Which solvable potential comes closest to a charge screened by a Gaussian cloud?

In the continuum in three dimensions, H = −½∇² + V(r) in atomic units, with V(r) = −erfc(0.05r)/r. With n radial nodes, bound the levels (n = 0, ℓ = 0), (n = 0, ℓ = 1), (n = 0, ℓ = 2) and (n = 1, ℓ = 1) by pointwise comparison with solvable potentials. Errors, in brackets, are relative to the binding energy.

Bounds are rounded outwards (lower ones down, upper ones up). Errors and the gap come from the printed numbers.

Let U be V plus the centrifugal term. If U − W ≥ c everywhere, min–max puts each level above c plus W's level, and U − W ≤ c puts it below. Each c is proved in interval arithmetic, for rounded parameters. Only some of the forms tried are listed. On each side the last is the best, leaving aside any that barely improves on a simpler one. Errors are measured from the middle of the node count's interval.

For n = 0, ℓ = 0, U = −erfc(0.05r)/r, and a validated node count gives −0.4437214 < E < −0.4437213.
- The Coulomb form, W = ½[s(s − 1)/r² − b/r], has the level ½[−b²/(2n + 2s)²]. With s = 1 and b = 2: W = −1/r and U − W ≥ 0, tightest at r = ∞. Adding ½[−(2/2)²] ≈ −0.5000 gives E ≥ −0.500 (13%).
- Kratzer, with s = 0.97 and b = 1.89: W = −0.01455/r² − 0.945/r and U − W ≥ 0, tightest at r = ∞. Adding ½[−(1.89/1.94)²] ≈ −0.4746 gives E ≥ −0.475 (7.0%).
- The Eckart form, W = ½[s(s − 1)α²/sinh²(αr) − bα coth(αr)], has the level ½[−b²/(2n + 2s)² − α²(n + s)²] if b > 2α(n + s)². With α = 0.058, s = 1 and b = 2: W = −0.058 coth(0.058r) and U − W ≥ 0.05641, tightest at r = 0. Adding ½[−(2/2)² − 0.058²] ≈ −0.50168 gives E ≥ −0.4453 (0.36%).
- Coulomb, with s = 1 and b = 2: W = −1/r and U − W ≤ 0.056419, tightest at r = 0. Adding ½[−(2/2)²] ≈ −0.500000 gives E ≤ −0.44358 (0.032%).
- Eckart, with α = 0.023, s = 1 and b = 2: W = −0.023 coth(0.023r) and U − W ≤ 0.0565847, tightest at r ≈ 1.9. Adding ½[−(2/2)² − 0.023²] ≈ −0.5002645 gives E ≤ −0.443679 (0.0095%).
- From above, the search found no gain from moving s away from 1 in the Coulomb form.
The gap is 0.37%. This is how far the two best curves lie from U:
r | 0.28 | 0.67 | 1.3 | 2.4 | 3.8
probability inside r | 2% | 15% | 48% | 86% | 98%
Eckart, below | 0.00032 | 0.00074 | 0.00139 | 0.00243 | 0.00358
Eckart, above | 0.00012 | 0.00007 | 0.00002 | 0.00001 | 0.00017

For n = 0, ℓ = 1, U = −erfc(0.05r)/r + 1/r², and a validated node count gives −0.069956 < E < −0.069955.
- Kratzer, with s = 1.67 and b = 1.37: W = 0.55945/r² − 0.685/r and U − W ≥ −0.00026, tightest at r ≈ 2.8 and ∞. Adding ½[−(1.37/3.34)²] ≈ −0.08412 gives E ≥ −0.0844 (21%).
- Eckart, with α = 0.066, s = 2 and b = 2.03: W = 0.004356/sinh²(0.066r) − 0.06699 coth(0.066r) and U − W ≥ 0.066702, tightest at r ≈ 3.7. Adding ½[−(2.03/4)² − 0.132²] ≈ −0.137490 gives E ≥ −0.07079 (1.2%).
- Coulomb, with s = 2 and b = 1.99: W = 1/r² − 0.995/r and U − W ≤ 0.054432, tightest at r ≈ 3.8. Adding ½[−(1.99/4)²] ≈ −0.123753 gives E ≤ −0.06932 (0.91%).
- Eckart, with α = 0.047, s = 2.01 and b = 2.03: W = 0.00224224545/sinh²(0.047r) − 0.047705 coth(0.047r) and U − W ≤ 0.062333, tightest at r ≈ 2.6. Adding ½[−(2.03/4.02)² − 0.09447²] ≈ −0.131962 gives E ≤ −0.06962 (0.48%).

For n = 0, ℓ = 2, U = −erfc(0.05r)/r + 3/r², and a validated node count gives −0.004941 < E < −0.004940.
- Eckart, with α = 0.087, s = 3 and b = 2.24: W = 0.022707/sinh²(0.087r) − 0.09744 coth(0.087r) and U − W ≥ 0.09731, tightest at r ≈ 8.5 and ∞. Adding ½[−(2.24/6)² − 0.261²] ≈ −0.103749 gives E ≥ −0.00644 (30%).
- The Pöschl–Teller form, W = ½[α²s(s − 1)/sinh²(αr) − α²b(b + 1) sech²(αr)], has the level ½[−α²(b − s − 2n)²] if b > s + 2n. With α = 0.13, s = 2.09 and b = 2.89: W = 0.019249945/sinh²(0.13r) − 0.094995745 sech²(0.13r) and U − W ≥ −0.000519, tightest at r ≈ 5.0 and 12. Adding ½[−(0.13·0.8)²] ≈ −0.005408 gives E ≥ −0.00593 (20%).
- Coulomb, with s = 3 and b = 1.85: W = 3/r² − 0.925/r and U − W ≤ 0.044559, tightest at r ≈ 9.7. Adding ½[−(1.85/6)²] ≈ −0.047535 gives E ≤ −0.00297 (40%).
- Eckart, with α = 0.071, s = 3.1 and b = 2.26: W = 0.016408455/sinh²(0.071r) − 0.08023 coth(0.071r) and U − W ≤ 0.08592, tightest at r ≈ 14. Adding ½[−(2.26/6.2)² − 0.2201²] ≈ −0.090658 gives E ≤ −0.00473 (4.3%).

For n = 1, ℓ = 1, U = −erfc(0.05r)/r + 1/r², and a validated node count gives −0.007022 < E < −0.007021.
- Eckart, with α = 0.073, s = 2 and b = 2.12: W = 0.005329/sinh²(0.073r) − 0.07738 coth(0.073r) and U − W ≥ 0.07738, tightest at r ≈ 7.3 and ∞. Adding ½[−(2.12/6)² − 0.219²] ≈ −0.086403 gives E ≥ −0.00903 (29%).
- Coulomb, with s = 2 and b = 1.85: W = 1/r² − 0.925/r and U − W ≤ 0.044559, tightest at r ≈ 9.7. Adding ½[−(1.85/6)²] ≈ −0.047535 gives E ≤ −0.00297 (58%).
- Eckart, with α = 0.065, s = 2.03 and b = 2.09: W = 0.00441702625/sinh²(0.065r) − 0.067925 coth(0.065r) and U − W ≤ 0.072232, tightest at r ≈ 15. Adding ½[−(2.09/6.06)² − 0.19695²] ≈ −0.078867 gives E ≤ −0.00663 (5.6%).

By these comparisons, the step from (n = 1, ℓ = 1) up to (n = 0, ℓ = 2) is between 0.0007 and 0.0043, which proves their order.